Counting the levels of the Cornell potential for bottom–charm mesons

In the continuum in three dimensions, H = −0.4∇² + V(r), in GeV and GeV⁻¹, for a reduced mass of 1.25, with V(r) = −0.6/r + 0.2r. For E = 2, 1.6 and 1.2, limit the number N(ℓ) of levels below E with angular momentum ℓ, and the total Σ(2ℓ + 1)N(ℓ).

Limits and their constants are rounded outwards to the digits shown (lower ones down, upper ones up), before being turned into whole counts. The tables' limits and the percentages come from the printed numbers.

In t = ln r, N(ℓ) counts the levels of −d²/dt² − q below −λ², where λ = ℓ + ½ and q = r²(E − V)/0.4. At E = 2, q = 1.5r + 5r² − 0.5r³, which peaks at r ≈ 6.8 and vanishes at 10.3. As q ≤ 84.19 ≤ 9.5², only ℓ ≤ 8 can count (Hardy). Each nodal interval needs its own share of ∫q₊^p dt, where q₊ = max(q, 0) (Bargmann for p = 1, otherwise Glaser–Martin–Grosse–Thirring):
∫q₊ dt ≈ 98.554, times 1/2, gives N ≤ 49.28/λ
∫q₊² dt ≈ 5531.4, times 3/16, gives N ≤ 1038/λ³
∫q₊⁴ dt ≈ 2.6958×10⁷, times 945/8192, gives N ≤ 3110000/λ⁷
∫√q₊ dt ≈ 17.336, times 2/π, gives N ≤ 11.04, as V is monotonic (Calogero–Cohn)
Solvable wells in t, with y ∝ r^b, give both limits. Morse's c + A(2y − y²) has ⌈(√A − √(λ² − c))/|b| − ½⌉ levels. A negative count means none. Interval arithmetic proves:
(a) Aimed at ℓ = 0, y = (r/6.8)² allows q ≥ 84(2y − y²), so N ≥ ⌈4.082 − λ/2⌉.
(b) Aimed at ℓ = 0, y = (r/6.8)^(3/2) allows q ≤ 0.01 + 86(2y − y²), so N ≤ ⌈5.683 − 2√(λ² − 0.01)/3⌉.
The table has the three integral limits that depend on λ, which are to be rounded down, and the lettered ones, which are to be rounded up. Then come the range that all the limits prove, Calogero and Cohn's included, and the true N from a validated node count.
ℓ | p=1 | p=2 | p=4 | (a) | (b) | proved | N
0 | 98.6 | 8310 | 399000000 | 3.83 | 5.36 | 4–6 | 5
1 | 32.9 | 308 | 183000 | 3.33 | 4.69 | 4–5 | 4
2 | 19.8 | 66.5 | 5100 | 2.83 | 4.02 | 3–5 | 4
3 | 14.1 | 24.3 | 484 | 2.33 | 3.36 | 3–4 | 3
4 | 10.96 | 11.4 | 83.3 | 1.83 | 2.69 | 2–3 | 3
5 | 8.96 | 6.24 | 20.5 | 1.33 | 2.02 | 2–3 | 2
6 | 7.59 | 3.78 | 6.35 | 0.83 | 1.36 | 1–2 | 2
7 | 6.58 | 2.47 | 2.33 | 0.33 | 0.69 | 1 | 1
8 | 5.80 | 1.70 | 0.98 | −0.17 | 0.02 | 0 | 0
The total, 148, is bracketed by 4 + 12 + 15 + 21 + 18 + 22 + 13 + 15 = 120 and 6 + 15 + 25 + 28 + 27 + 33 + 26 + 15 = 175. For ℓ ≤ 8, Bargmann alone allows 831, and all the integrals 401. Numerically, as λ rises from ½, N drops at λ ≈ 1.46, 3.17, 4.90, 6.62 and 8.33. These have Σλ ≈ 24.48 and Σλ³ ≈ 1021, which are 50% and 98% of their Lieb–Thirring limits, 49.28 and 1038.

At E = 1.6, q = 1.5r + 4r² − 0.5r³, which peaks at r ≈ 5.5 and vanishes at 8.36. As q ≤ 46.07 ≤ 7.5², only ℓ ≤ 6 can count. The integrals are about 54.940, 1678.5, 2444700 and 13.210, so N ≤ 27.47/λ, 314.8/λ³, 282100/λ⁷ and 8.41.
(a) Aimed at ℓ = 0, y = (r/5.5)² allows q ≥ 46(2y − y²), so N ≥ ⌈2.891 − λ/2⌉.
(b) Aimed at ℓ = 0, y = (r/5.5)^(3/2) allows q ≤ 0.07 + 46(2y − y²), so N ≤ ⌈4.022 − 2√(λ² − 0.07)/3⌉.
ℓ | p=1 | p=2 | p=4 | (a) | (b) | proved | N
0 | 54.94 | 2520 | 36200000 | 2.64 | 3.74 | 3–4 | 4
1 | 18.4 | 93.3 | 16600 | 2.14 | 3.04 | 3–4 | 3
2 | 10.99 | 20.2 | 463 | 1.64 | 2.37 | 2–3 | 3
3 | 7.85 | 7.35 | 43.9 | 1.14 | 1.70 | 2 | 2
4 | 6.11 | 3.46 | 7.55 | 0.64 | 1.03 | 1–2 | 1
5 | 4.995 | 1.90 | 1.86 | 0.14 | 0.36 | 1 | 1
6 | 4.23 | 1.15 | 0.58 | −0.36 | −0.30 | 0 | 0
The total, 62, is bracketed by 3 + 9 + 10 + 14 + 9 + 11 = 56 and 4 + 12 + 15 + 14 + 18 + 11 = 74.

At E = 1.2, q = 1.5r + 3r² − 0.5r³, which peaks at r ≈ 4.2 and vanishes at 6.46. As q ≤ 22.19 ≤ 5.5², only ℓ ≤ 4 can count. The integrals are about 27.356, 399.11, 134330 and 9.6077, so N ≤ 13.68/λ, 74.84/λ³, 15500/λ⁷ and 6.12.
(a) Aimed at ℓ = 3, y = (r/4)^(3/2) allows q ≥ −10.39 + 32(2y − y²), so N ≥ ⌈3.271 − 2√(λ² + 10.39)/3⌉.
(b) Aimed at ℓ = 0, y = (r/4.2)² allows q ≥ 22(2y − y²), so N ≥ ⌈1.845 − λ/2⌉.
(c) Aimed at ℓ = 0, y = (r/4.2)^(3/2) allows q ≤ 0.03 + 23(2y − y²), so N ≤ ⌈2.698 − 2√(λ² − 0.03)/3⌉.
ℓ | p=1 | p=2 | p=4 | (a) | (b) | (c) | proved | N
0 | 27.4 | 599 | 1990000 | 1.09 | 1.59 | 2.39 | 2–3 | 3
1 | 9.12 | 22.2 | 908 | 0.90 | 1.09 | 1.71 | 2 | 2
2 | 5.48 | 4.79 | 25.4 | 0.55 | 0.59 | 1.04 | 1–2 | 1
3 | 3.91 | 1.75 | 2.41 | 0.09 | 0.09 | 0.37 | 1 | 1
4 | 3.04 | 0.83 | 0.42 | −0.42 | −0.41 | −0.29 | 0 | 0
The total, 21, is bracketed by 2 + 6 + 5 + 7 = 20 and 3 + 6 + 10 + 7 = 26.